Quantum Max Cut on a graph with 5 vertices and 7 edges, with weights

On 5 qubits, hᵢⱼ = (1 − SWAPᵢⱼ)/2 projects on a singlet. Bound the top eigenvalue λ of Σ w hᵢⱼ over the 7 edges:
w = 2 on 1–2, 1–3, 2–5
w = 1 on 2–3, 3–4, 3–5, 4–5

Bounds are rounded outwards (lower ones down, upper ones up). Percentages come from the printed bounds, and the share of λ that the matching achieves is rounded down.

Any state's score bounds λ from below. A maximum cut, {1,4,5} | {2,3}, misses 2–3, 4–5, and scores 8/2 as a product state. Singlets on the matching 1–3, 2–5 leave 1/4 on the other edges, and score 4 + 6/4 = 5.5.

From above, a star of d edges has Σh ≤ (d+1)/2, so the positive parts of 2⟨h⟩ − 1 form a fractional matching. Its dual, yᵢ + yⱼ ≥ w with y = 1 on {1,2,3,5} (0 elsewhere), gives λ ≤ (10 + 4)/2 = 7.

Squares of Hermitian operators are nonnegative, and expand by h² = h and {hᵢⱼ, hᵢₖ} = (hᵢⱼ + hᵢₖ − hⱼₖ)/2.
  (4 − 2h₁₂ − 3h₂₅)² = 16 − 9h₁₂ − 12h₂₅ − 3h₁₅, weight 6
  (3 − 2(h₁₃ + h₃₄))² = 9 − 6(h₁₃ + h₃₄) − 2h₁₄, weight 9
  (9 − 6h₂₅ − 4(h₃₅ + h₄₅))² = 81 − 48h₂₅ − 36(h₃₅ + h₄₅) − 12(h₂₃ + h₂₄) − 8h₃₄, weight 2
  (3 − 2(h₁₂ + h₁₃ + h₂₃))² = 9 − 6(h₁₂ + h₁₃ + h₂₃), weight 19
  (3 − 2(h₃₄ + h₃₅ + h₄₅))² = 9 − 6(h₃₄ + h₃₅ + h₄₅), weight 2
The weighted sum is ≥ 0, with constant 6×16 + 9×9 + 2×81 + 19×9 + 2×9 = 528. Dropping non-edges, each coefficient of −h should reach 84w:
  1–2: 6×9 + 19×6 = 168
  1–3: 9×6 + 19×6 = 168
  2–3: 2×12 + 19×6 = 138
  2–5: 6×12 + 2×48 = 168
  3–4: 9×6 + 2×8 + 2×6 = 82, short by 2
  3–5: 2×36 + 2×6 = 84
  4–5: 2×36 + 2×6 = 84
Since h ≤ 1, λ ≤ (528 + 2)/84 < 6.3096.

Diagonalization certifies 5.91530 ≤ λ ≤ 5.91531. Measured from the lower end, the stars are 18% off and these squares 6.7%. At level k of a hierarchy, a semidefinite program finds the best sum of squares of degree-k polynomials in Paulis or swaps:
  Pauli level 1 (10 moments): λ ≤ 7.3557, 24% off
  swap level 1 (25 moments): λ ≤ 5.9513, 0.61% off
  Pauli level 2 (25 moments): λ ≤ 5.91533, <0.001% off
  swap level 2 (25 moments): λ ≤ 5.91531, <0.001% off

Uncertified ⟨h⟩ at swap level 1 (in brackets, the top eigenstate): 0.53 (0.53) on 1–2, 0.87 (0.88) on 1–3, 0.08 (0.07) on 2–3, 0.89 (0.89) on 2–5, 0.42 (0.38) on 3–4, 0.49 (0.53) on 3–5, 0.36 (0.32) on 4–5. The relaxation puts 4.052 on the 10 pairs within {1…5}, where a total spin ≥ 1/2 allows (5 − 1)(5 + 3)/8 = 4. That constraint alone gives 5.9230, closing 79% of the gap.

Total spin 5/2 scores 0. For each lower total spin S, the top eigenvalue, and its bound from swap level 1 with ⟨hS²⟩ = S(S+1)⟨h⟩ imposed:
  S = 3/2, irrep [4,1], dimension 5 − 1 = 4: x/2 ≈ 3.799, where x³ − 16x² + 77x − 100 = 0; bound 3.799
  S = 1/2, irrep [3,2], dimension 10 − 5 = 5: 5.915; bound 5.916
Only S = 1/2 has a bound reaching λ.

By the printed squares alone, the matching achieves 5.5/6.3096 ≥ 87.1% of λ.